A bulk donor with Rashba coupling, in a Zeeman field

In effective atomic units, H = ½p² + (σ_xp_y − σ_yp_x) − σ_z − 1/r, with Pauli matrices σ. Enclose E, the second level with J_z = L_z + σ_z/2 = 1/2 and even parity in z, in the 3D continuum.

Bounds, including intermediate ones, are rounded outwards (lower ones down, upper ones up), and each ε up to which W ≥ 0 is proved is rounded down. Gaps and percentages come from the printed numbers.

Without the attraction, H₀ has the lowest band ½p² − √(p_y² + p_x² + 1²). At its minimum the spin lies along the field, and the energy is E₀ = −1.

Giving 0.19p² to the attraction puts its second level in this sector, n = 2, at −0.125/0.38. Then the band of H₀ − 0.19p² starts at −1²/1.24 − 0.62·1²/2 ≥ −1.1165. Together, E ≥ −1.4455.

To prove E ≥ ε, show that H − ε has at most one negative eigenvalue. For a share t of the kinetic energy, write H − ε = [t(p² + λ²)/2 − 1/r] + W. The bracket is diagonal in the Sturmians, which are Coulomb functions with the common exponent λ and ⟨1/r⟩ = 1. Its entries are tλn − 1, with n = radial nodes + ℓ + 1, so only the first few are negative. If W ≥ 0, then W ≥ WP(PWP)⁻¹PW for any projector P (Aronszajn), and with P on a few Sturmians that leaves a finite matrix.

Now P takes all Sturmians with n ≤ N. The upper bound is Rayleigh–Ritz's in the same shells, with its own λ, and both are checked in interval arithmetic.
N | functions | λ | t | lower | upper | gap/binding | seconds, given λ
2 | 3 | 0.85 | 0.46 | −1.37 | −1.12 | 1.0 | 0.009
3 | 6 | 1.1 | 0.317 | −1.266 | −1.225 | 0.17 | 0.01
5 | 15 | 1.1 | 0.299 | −1.2450 | −1.2426 | 0.0098 | 0.01
7 | 28 | 1.1 | 0.298 | −1.243733 | −1.243622 | 4.6e-4 | 0.01
10 | 55 | 1.1 | 0.298 | −1.24367846 | −1.24367712 | 5.5e-6 | 0.02
14 | 105 | 1.1 | 0.29 | −1.2436778136 | −1.2436778115 | 8.6e-9 | 0.02
The binding energy obeys 0.2436778115 ≤ E₀ − E ≤ 0.2436778136, and relative gaps use its lower end. The earlier lower bound falls short of the best upper one by 83% (shared kinetic energy).

Keeping only the lowest angular momenta, at N = 7 and the same λ, with t searched afresh:
max ℓ | its weight in ψ at N = 14 (uncertified) | lower | upper
0 | 0.8793 | −1.38 | −1.12
1 | 0.0626 | −1.269 | −1.222
2 | 0.0500 | −1.258 | −1.2364
3 | 0.0044 | −1.2454 | −1.2420
4 | 0.0032 | −1.24444 | −1.24319

At N = 7 and λ = 1.1, a small t leaves more Sturmians with tλn < 1, and a large t makes W ≥ 0 fail sooner:
t | 1/(tλ) | W ≥ 0 is proved up to ε = | lower
0.03 | 30.3 | −1.0187 | none found
0.07 | 13.0 | −1.0450 | none found
0.2 | 4.55 | −1.1460 | −1.24393
0.298 | 3.05 | −1.2436 | −1.243733
0.59 | 1.54 | −1.7815 | −1.782

The best Ritz function's moments (uncertified) are ⟨1/r⟩ ≈ 0.390, ⟨r⟩ ≈ 3.34, ⟨σ_xp_y − σ_yp_x⟩ ≈ −0.366 and ⟨σ_z⟩ ≈ 0.866.

Other levels, bounded the same way:
sector | level | lower | upper | level − E ≥ | ≤
J_z = −1/2, even in z | 1 | −1.41122 | −1.41118 | −0.16755 | −0.16750
J_z = 3/2, even in z | 1 | −1.31462 | −1.31460 | −0.07095 | −0.07092
J_z = −3/2, even in z | 1 | −1.21170 | −1.21169 | 0.03197 | 0.03199
J_z = 1/2, even in z | 1 | −1.79427 | −1.79426 | −0.55060 | −0.55058

Varying the Zeeman field:
Zeeman field | E₀ | binding at least | at most
0 | −0.5 | 0.19459 | 0.19460
0.5 | −0.625 | 0.23714 | 0.23715
1 | −1 | 0.24367 | 0.24368
2 | −2 | 0.17745 | 0.17748
4 | −4 | 0.14856 | 0.14857
So the binding energy isn't monotonic in it.